Lower bounds from smaller clusters, for a negative biexciton with hole masses 10 and 3 and electron masses 10, 10 and 1 in a plane

Five point charges move in a continuous plane, with H = Σ pᵢ²/2mᵢ + Σᵢ<ⱼ qᵢqⱼ/rᵢⱼ and ħ = 1. Particles 1 to 5 have charges +1, −1, −1, +1, −1 and masses 10, 10, 10, 3, 1. E is the bottom of the spectrum, at zero total momentum, with identical particles symmetric in space. Labels such as 12 name groups of particles. Bound E by splitting H.

Bounds are rounded outwards (lower ones down, upper ones up). Gaps, and percentages of them, come from the printed numbers.

If H is split into pieces, E is at least the sum of their ground energies. An attraction −g/r with kinetic energy νk²/2, where the momentum k is conjugate to the separation, has the ground energy −2g²/ν. An isolated pair has ν = 1/mᵢ + 1/mⱼ:
attracting pairs | g | ν | energy alone
12, 13 | 1 | 0.2 | −10
15 | 1 | 1.1 | −20/11
24, 34 | 1 | 13/30 | −60/13
45 | 1 | 4/3 | −1.5

Drop the repulsions (14, 23, 25, 35) and divide each particle's kinetic energy equally among its attractions. Rounded down, the pairs get ν₁₂ = ν₁₃ = 1/12; ν₁₅ = 8/15; ν₂₄ = ν₃₄ = 0.1611; ν₄₅ = 11/18, so E ≥ −2[2 × 1/(1/12) + 1/(8/15) + 2 × 1/0.1611 + 1/(11/18)] ≥ −79.853. Better, particle 1 gives 0.5 to 12 and 0.5 to 13; 2 gives all to 12; 3 gives all to 13; 4 gives 0.5 to 24 and 0.5 to 34; 5 gives 0.5 to 15 and 0.5 to 45. Then ν₁₂ = ν₁₃ = 0.15; ν₁₅ = ν₄₅ = 0.5; ν₂₄ = ν₃₄ = 1/6, and E ≥ −2[2 × 1/0.15 + 2 × 1/0.5 + 2 × 1/(1/6)] ≥ −58.667.

At zero total momentum p₁ can be eliminated, and any combination Σcₙpₙ with cⱼ − cᵢ = 1 (and c₁ = 0) is conjugate to the separation of i and j. A semidefinite program picks
k₁₂ = p₂ + 0.323p₃ + 0.537p₄ + 0.402p₅, ν₁₂ = 0.1685
k₁₃ = 0.323p₂ + p₃ + 0.537p₄ + 0.402p₅, ν₁₃ = 0.1685
k₁₅ = 0.034p₂ + 0.034p₃ + 0.062p₄ + p₅, ν₁₅ = 0.577
k₂₄ = −0.203p₂ + 0.094p₃ + 0.797p₄ + 0.144p₅, ν₂₄ = 0.254
k₃₄ = 0.094p₂ − 0.203p₃ + 0.797p₄ + 0.144p₅, ν₃₄ = 0.254
k₄₅ = −0.011p₂ − 0.011p₃ − 0.128p₄ + 0.872p₅, ν₄₅ = 0.599
To three decimals, Σνk² is 0.2p₂² + 0.2p₃² + 0.432p₄² + 1.097p₅² + 0.2p₂·p₃ + 0.199p₂·p₄ + 0.199p₂·p₅ + 0.199p₃·p₄ + 0.199p₃·p₅ + 0.2p₄·p₅, and twice the kinetic energy is 0.2p₂² + 0.2p₃² + 0.433p₄² + 1.1p₅² + 0.2p₂·p₃ + 0.2p₂·p₄ + 0.2p₂·p₅ + 0.2p₃·p₄ + 0.2p₃·p₅ + 0.2p₄·p₅. Unrounded, the latter minus the former is positive semidefinite. So E ≥ −2[2 × 1/0.1685 + 1/0.577 + 2 × 1/0.254 + 1/0.599] ≥ −46.293.

A triple can also keep part of a repulsion. Each takes a positive part of the kinetic form, which fixes its three ν (rounded here, with their shares of the isolated values; the rest of each is spent in triples that lack that pair). Its energy is at least inf (hφ)/φ for its Hamiltonian h and any φ > 0 (Barta). Here log φ is a polynomial of 255 terms in compactified distances, and Bernstein expansions verify the infimum. With optimized shares:
123: potential −0.56/r₁₂ − 0.56/r₁₃ + 0.75/r₂₃, with ν₁₂ = 0.1044 (52%), ν₁₃ = 0.1044 (52%), ν₂₃ = 0.0259 (13%). Its pair 12 alone would have −6.008, and the triple is above −6.0804.
125 (and likewise 135): potential −0.14/r₁₂ − 0.5/r₁₅ + 0.47/r₂₅, with ν₁₂ = 0.02878 (14%), ν₁₅ = 0.36205 (33%), ν₂₅ = 0.22327 (20%). Its pair 15 alone would have −1.381, and the triple is above −1.4043.
124 (and likewise 134): potential −0.3/r₁₂ − 0.51/r₂₄ + 0.5/r₁₄, with ν₁₂ = 0.06037 (30%), ν₂₄ = 0.15724 (36%), ν₁₄ = 0.04103 (9.5%). Its pair 24 alone would have −3.308, and the triple is above −3.3595.
234: potential −0.26/r₂₄ − 0.26/r₃₄ + 0.25/r₂₃, with ν₂₄ = 0.1082 (25%), ν₃₄ = 0.1082 (25%), ν₂₃ = 0.0032 (1.6%). Its pair 24 alone would have −1.250, and the triple is above −1.6896.
245 (and likewise 345): potential −0.23/r₂₄ − 0.5/r₄₅ + 0.53/r₂₅, with ν₂₄ = 0.07930 (18%), ν₄₅ = 0.37476 (28%), ν₂₅ = 0.13617 (12%). Its pair 45 alone would have −1.334, and the triple is above −1.3552.
No attraction goes to 145. So E ≥ −6.0804 − 2 × 1.4043 − 2 × 3.3595 − 1.6896 − 2 × 1.3552 ≥ −20.008.

From above, 300 correlated Gaussians give E ≤ −16.087, in ball arithmetic. Relative to that energy:
pieces | E ≥ | gap | seconds
pairs, equal shares | −79.853 | 396% | –
pairs, tuned shares | −58.667 | 265% | –
pairs, mixed momenta | −46.293 | 188% | 0.04
triples | −20.008 | 24% | 190
Thus −20.008 ≤ E ≤ −16.087, from the row for triples. Triples close 87% of the gap that pairs leave.

The rest is uncertified. The triples' own trial energies add up to −19.735, so up to about 7.0% of their gap comes from bounding them, and the rest from the splitting. With the repulsions dropped, the best triples would give about −44.2. In the Gaussian state the repulsion is 5.71 (14), 6.65 (23) and 0.0482 (25, 35), or 41% of the pairs' gap of 30.206. Each triple's mean in that state exceeds its bound. The last column is the loss, relative to |E|, of the best splitting without that triple and its copies.
triple | mean | excess, over all copies | loss without it
123 | −5.4999 | 0.5805 | 32%
125 (×2) | −1.1366 | 0.5354 | 11%
124 (×2) | −2.6107 | 1.4976 | 35%
234 | −1.0890 | 0.6006 | 5.6%
245 (×2) | −1.0021 | 0.7062 | 14%

The relaxations' optimal ⟨1/r⟩, beside the Gaussian state's:
pairs | coupling | pairs' optimum | triples' optimum | Gaussians
12, 13 | −1 | 23.7 | 14 | 14.5
14 | +1 | dropped | 3.5 | 5.71
15 | −1 | 6.93 | 2.5 | 0.0241
23 | +1 | dropped | 4.2 | 6.65
24, 34 | −1 | 15.7 | 8.4 | 7.77
25, 35 | +1 | dropped | 0.72 | 0.0241
45 | −1 | 6.68 | 2.2 | 0.0241